Mean inverse distances in the exact ground state of masses 3, 1 and ∞ and charges −1, −1 and 4

In the 3D continuum (ħ = 1), three particles with masses 3, 1 and ∞ and charges −1, −1 and 4 have
H = p₁²/6 + p₂²/2 + 1/r₁₂ − 4/r₁₃ − 4/r₂₃.
E is the bottom of the spectrum, with particle 3 fixed. Bound ⟨1/r₁₂⟩ and ⟨1/r₂₃⟩ in the ground state.

Final and intermediate bounds are rounded outwards (lower ones down, upper ones up), with their coefficients rounded in the safe direction and ⟨r₁₂⟩ up. Percentages come from the printed numbers.

1. A trial state. Any state's mean energy bounds E from above. Put r₁₂ = x + y, r₁₃ = x + z, r₂₃ = y + z, with volume r₁₂r₁₃r₂₃ dx dy dz. For the weight exp(−αx − βy − γz), let Π = αβγ. In units of 1/Π³, the overlap (the integral of 1) is 2(α + β + γ)(αβ + αγ + βγ) − 4Π, and the integral of 1/r₁₂ is 2α²β² + (α + β + γ)Π. By parts, ψ = e^(−F) has ⟨p²⟩ = ⟨∇²F⟩/2. Take ψ = exp(−7r₁₃/2 − r₂₃).
ψ² has (α, β, γ) = (7, 2, 9), Π = 126 and overlap 2·18·95 − 4·126 = 2916. 1/r₁₂ gives 2·14² + 2268 = 2660, 1/r₁₃ gives 2·63² + 2268 = 10206 and 1/r₂₃ gives 2·18² + 2268 = 2916.
Then p₁² gives (7/2)·10206 = 35721 and p₂² gives 2916. The kinetic energy is (1/6)·35721 + (1/2)·2916 = 14823/2 and the net attraction is −2660 + 4·10206 + 4·2916 = 49828.
Multiplying the exponents by λ gives ⟨H⟩ ≤ 2.54167λ² − 17.0877λ. At λ ≈ 3.362, E ≤ −17.0877²/(4·2.54167) ≤ −28.720. That's below the threshold −24, so a ground state exists.

2. Bazley's bound. Without 1/r₁₂ the ground state is exp(−12r₁₃ − 4r₂₃), at −24 − 8 = −32, and the next level is 6 higher. The bare ground state has ⟨r₁₂⟩ = 3/24 + 3/8 − (3·12² + 7·12·4 + 3·4²)/(2·16³) = 205/512, so by Cauchy–Schwarz 1/r₁₂ is at least 1/(205/512) times its projector. That lifts this one state and leaves the next level where it is.
E ≥ −32 + min(1/(205/512), 6) = −6048/205 ≥ −29.503.

3. Varying the repulsion. The ground state is a trial state for H + s/r₁₂, so a lower bound L on that gives s⟨1/r₁₂⟩ ≥ L + 28.720.
s = −1: L = −32, so ⟨1/r₁₂⟩ ≤ 3.28.
s = −0.5: L = −32 + min((1/2)/0.4004, 6) ≥ −30.752, so ⟨1/r₁₂⟩ ≤ 4.07.
s = 0.7: L = −32 + min(1.7/0.4004, 6) ≥ −27.755, so ⟨1/r₁₂⟩ ≥ 1.37.
s = 1.4: L = −32 + min(2.4/0.4004, 6) ≥ −26.006, so ⟨1/r₁₂⟩ ≥ 1.93.
s = 2.6: L = −32 + min(3.6/0.4004, 6) = −26, so ⟨1/r₁₂⟩ ≥ 1.04.

4. Varying particle 2's attraction. The same works for H + s/r₂₃. For 1s exponents a and b, ⟨r₁₂⟩ = 3/(2a) + 3/(2b) − (3a² + 7ab + 3b²)/(2(a + b)³).
s = −3: the exponent becomes 7 and ⟨r₁₂⟩ ≤ 0.2543; L = −24 − 7²/2 + min(1/0.2543, 18) ≥ −44.568, so ⟨1/r₂₃⟩ ≤ 5.29.
s = −1: the exponent becomes 5 and ⟨r₁₂⟩ ≤ 0.3307; L = −24 − 5²/2 + min(1/0.3307, 9.375) ≥ −33.477, so ⟨1/r₂₃⟩ ≤ 4.76.
s = 1: the exponent becomes 3 and ⟨r₁₂⟩ ≤ 0.5197; L = −24 − 3²/2 + min(1/0.5197, 3.375) ≥ −26.576, so ⟨1/r₂₃⟩ ≥ 2.14.

5. The virial theorem. The kinetic energy is T = −E ≥ 28.720, and dilating the bare bound −32 limits the attraction to 2√(32T). The repulsion is the attraction less 2T, and that limit falls for T > 8, so ⟨1/r₁₂⟩ ≤ 2(√(32·28.720) − 28.720) ≤ 3.20.

Result: 1.93 ≤ ⟨1/r₁₂⟩ ≤ 3.20 and 2.14 ≤ ⟨1/r₂₃⟩ ≤ 4.76. The trial state has 3.07 and 3.36, and the widths are 41.4% and 78.0% of those, against 2.7% for the energy. A large basis gives 2.89 and 3.22 (uncertified).

Second case. Three particles with masses 3, 1 and ∞ and charges −1/2, −1 and 4 have
H = p₁²/6 + p₂²/2 + 1/(2r₁₂) − 2/r₁₃ − 4/r₂₃.

1. A trial state. Take ψ = exp(r₁₂/2 − 15r₁₃/2 − 5r₂₃).
ψ² has (α, β, γ) = (14, 9, 25), Π = 3150 and overlap 2·48·701 − 4·3150 = 54696. 1/r₁₂ gives 2·126² + 151200 = 182952, 1/r₁₃ gives 2·350² + 151200 = 396200 and 1/r₂₃ gives 2·225² + 151200 = 252450.
Then p₁² gives −(1/2)·182952 + (15/2)·396200 = 2880024 and p₂² gives −(1/2)·182952 + 5·252450 = 1170774. The kinetic energy is (1/6)·2880024 + (1/2)·1170774 = 1065391 and the net attraction is −(1/2)·182952 + 2·396200 + 4·252450 = 1710724.
Multiplying the exponents by λ gives ⟨H⟩ ≤ 19.4785λ² − 31.2769λ. At λ ≈ 0.8029, E ≤ −31.2769²/(4·19.4785) ≤ −12.555. That's below the threshold −8, so a ground state exists.

2. Bazley's bound. Without 1/(2r₁₂) the ground state is exp(−6r₁₃ − 4r₂₃), at −6 − 8 = −14, and the next level is 9/2 higher. The bare ground state has ⟨r₁₂⟩ = 3/12 + 3/8 − (3·6² + 7·6·4 + 3·4²)/(2·10³) = 0.463, so by Cauchy–Schwarz 1/(2r₁₂) is at least (1/2)/0.463 times its projector.
E ≥ −14 + min((1/2)/0.463, 9/2) = −5982/463 ≥ −12.921.

3. Varying the repulsion. The ground state is a trial state for H + s/r₁₂, so a lower bound L on that gives s⟨1/r₁₂⟩ ≥ L + 12.555.
s = −0.5: L = −14, so ⟨1/r₁₂⟩ ≤ 2.89.
s = −0.25: L = −14 + min((1/4)/0.463, 9/2) ≥ −13.461, so ⟨1/r₁₂⟩ ≤ 3.63.
s = 0.7: L = −14 + min(1.2/0.463, 9/2) ≥ −11.409, so ⟨1/r₁₂⟩ ≥ 1.63.
s = 1.5: L = −14 + min(2.0/0.463, 9/2) ≥ −9.681, so ⟨1/r₁₂⟩ ≥ 1.91.
s = 2.5: L = −14 + min(3/0.463, 9/2) = −9.5, so ⟨1/r₁₂⟩ ≥ 1.22.

4. Varying particle 2's attraction. The same works for H + s/r₂₃.
s = −2: the exponent becomes 6 and ⟨r₁₂⟩ ≤ 0.3646; L = −6 − 6²/2 + min((1/2)/0.3646, 4.5) ≥ −22.629, so ⟨1/r₂₃⟩ ≤ 5.04.
s = −0.9: the exponent becomes 4.9 and ⟨r₁₂⟩ ≤ 0.4072; L = −6 − 4.9²/2 + min((1/2)/0.4072, 4.5) ≥ −16.778, so ⟨1/r₂₃⟩ ≤ 4.70.
s = 0.9: the exponent becomes 3.1 and ⟨r₁₂⟩ ≤ 0.5567; L = −6 − 3.1²/2 + min((1/2)/0.5567, 3.60375) ≥ −9.907, so ⟨1/r₂₃⟩ ≥ 2.94.
s = 2: the exponent becomes 2 and ⟨r₁₂⟩ ≤ 0.8008; L = −6 − 2²/2 + min((1/2)/0.8008, 1.5) ≥ −7.376, so ⟨1/r₂₃⟩ ≥ 2.58.

5. The virial theorem. The kinetic energy is T = −E ≥ 12.555, and dilating the bare bound −14 limits the attraction to 2√(14T). The repulsion is the attraction less 2T, and that limit falls for T > 7/2, so ⟨1/r₁₂⟩ ≤ 2(√(14·12.555) − 12.555)/(1/2) ≤ 2.82.

Result: 1.91 ≤ ⟨1/r₁₂⟩ ≤ 2.82 and 2.94 ≤ ⟨1/r₂₃⟩ ≤ 4.70. The trial state has 2.69 and 3.71, and the widths are 33.8% and 47.4% of those, against 2.9% for the energy. A large basis gives 2.73 and 3.76 (uncertified).